Sobolev-type inequalities for a cubic potential in three dimensions

(a) A particle in three dimensions has H = −∇² + V with V = 2r³ + r² + 4r (ħ²/2m = 1). E₀ is its lowest energy with angular momentum ℓ = 1. Bound E₀ from below by integrals over the classically allowed region.
(b) As in (a), with V = 2r³ + r² + 9r.

Bounds are rounded outwards (lower ones down, upper ones up), and integrals are rounded up. Gaps and percentages come from the rounded numbers as printed.

(a) Writing ψ = rYf(r), with Y a spherical harmonic, makes f a radial function in 5 dimensions, with ∇²f = f″ + 4f′/r and weight r⁴.

On the line, a well −v binds with energy at most κ², where κ^(2p − 1) = Cₚ∫vᵖ, C₁ = 1/2, C₂ = 3/16 and C₃ = 5/36 (Keller's sharp form of Sobolev's inequality). In the variable ln r, H ≥ μ says that the well r²(μ − V) binds with κ ≤ 3/2. V increases, so for μ = V(R) it is enough that Cₚ∫r^(2p − 1)(μ − V)ᵖ dr over (0, R) is at most (3/2)^(2p − 1).

With r = Rs, μ − V = a(1 − s³) + b(1 − s²) + k(1 − s), where a = 2R³, b = R² and k = 4R. Let Iₚ = ∫r^(2p − 1)(μ − V)ᵖ over (0, R).

I₁ = R²(3a/10 + b/4 + k/6) = 3R⁵/5 + R⁴/4 + 2R³/3. At R = 1.15, with each term rounded up, that is at most 1.207 + 0.438 + 1.014 = 2.659, within the allowed 3, so E₀ ≥ 2·1.15³ + 1.15² + 4·1.15 = 35857/4000 > 8.964.

I₂ = R⁴(9a²/140 + 13ab/126 + 9ak/140 + b²/24 + 11bk/210 + k²/60) = 9R¹⁰/35 + 13R⁹/63 + 467R⁸/840 + 22R⁷/105 + 4R⁶/15. At R = 1.35, with each term rounded up, that is at most 5.18 + 3.08 + 6.14 + 1.72 + 1.62 = 17.74, within the allowed 18, so E₀ ≥ 2·1.35³ + 1.35² + 4·1.35 = 48573/4000 > 12.143.

I₃ = R⁶(a³/60 + 73a²b/1848 + 131a²k/5460 + 269ab²/8580 + 59abk/1540 + 109ak²/9240 + b³/120 + 71b²k/4620 + bk²/105 + k³/504) = 2R¹⁵/15 + 73R¹⁴/462 + 13411R¹³/30030 + 2909R¹²/9240 + 169R¹¹/385 + 16R¹⁰/105 + 8R⁹/63. At R = 1.31, with each term rounded up, that is at most 7.66 + 6.93 + 14.95 + 8.05 + 8.56 + 2.27 + 1.45 = 49.87, within the allowed 2187/40, so E₀ ≥ 2·1.31³ + 1.31² + 4·1.31 > 11.452.

Upper bound. The mean energy of any trial state is at least E₀. The state f = e^(−a²r²/2) has ⟨rⁿ⁺²⟩/⟨rⁿ⟩ = (n + 5)/(2a²) and ⟨r⟩ = 8/(3√π·a), and kinetic energy 5a²/2. So ⟨H⟩ = 5a²/2 + 16/(√π·a³) + 5/(2a²) + 32/(3√π·a), which has a minimum near a = 1.59, and a = 8/5 gives E₀ ≤ 32/5 + 125/(32√π) + 125/128 + 20/(3√π) < 13.342.

So 12.143 ≤ E₀ ≤ 13.342, a gap of 9.0% of the height above the bottom of the well. Numerically (uncertified) E₀ ≈ 13.3380. On the same scale the lower bounds 8.964, 12.143 and 11.452 miss it by 33%, 9.0% and 14%, and the upper by 0.030%.

(b) With r = Rs, μ − V = a(1 − s³) + b(1 − s²) + k(1 − s), where a = 2R³, b = R² and k = 9R.

I₁ = R²(3a/10 + b/4 + k/6) = 3R⁵/5 + R⁴/4 + 3R³/2. At R = 1.05, with each term rounded up, that is at most 0.766 + 0.304 + 1.737 = 2.807, within the allowed 3, so E₀ ≥ 2·1.05³ + 1.05² + 9·1.05 = 51471/4000 > 12.867.

I₂ = R⁴(9a²/140 + 13ab/126 + 9ak/140 + b²/24 + 11bk/210 + k²/60) = 9R¹⁰/35 + 13R⁹/63 + 1007R⁸/840 + 33R⁷/70 + 27R⁶/20. At R = 1.24, with each term rounded up, that is at most 2.21 + 1.44 + 6.71 + 2.13 + 4.91 = 17.4, within the allowed 18, so E₀ ≥ 2·1.24³ + 1.24² + 9·1.24 > 16.510.

I₃ = R⁶(a³/60 + 73a²b/1848 + 131a²k/5460 + 269ab²/8580 + 59abk/1540 + 109ak²/9240 + b³/120 + 71b²k/4620 + bk²/105 + k³/504) = 2R¹⁵/15 + 73R¹⁴/462 + 27821R¹³/30030 + 6449R¹²/9240 + 789R¹¹/385 + 27R¹⁰/35 + 81R⁹/56. At R = 1.2, with each term rounded up, that is at most 2.06 + 2.03 + 9.92 + 6.23 + 15.23 + 4.78 + 7.47 = 47.72, within the allowed 2187/40, so E₀ ≥ 2·1.2³ + 1.2² + 9·1.2 = 1962/125 = 15.696.

Upper bound. The state f = e^(−a²r²/2) has ⟨rⁿ⁺²⟩/⟨rⁿ⟩ = (n + 5)/(2a²) and ⟨r⟩ = 8/(3√π·a), and kinetic energy 5a²/2. So ⟨H⟩ = 5a²/2 + 16/(√π·a³) + 5/(2a²) + 24/(√π·a), which has a minimum near a = 1.72, and a = 7/4 gives E₀ ≤ 245/32 + 1024/(343√π) + 40/49 + 96/(7√π) < 17.895.

So 16.510 ≤ E₀ ≤ 17.895, a gap of 7.7% of the height above the bottom of the well. Numerically (uncertified) E₀ ≈ 17.8855. On the same scale the lower bounds 12.867, 16.510 and 15.696 miss it by 28%, 7.7% and 12%, and the upper by 0.053%.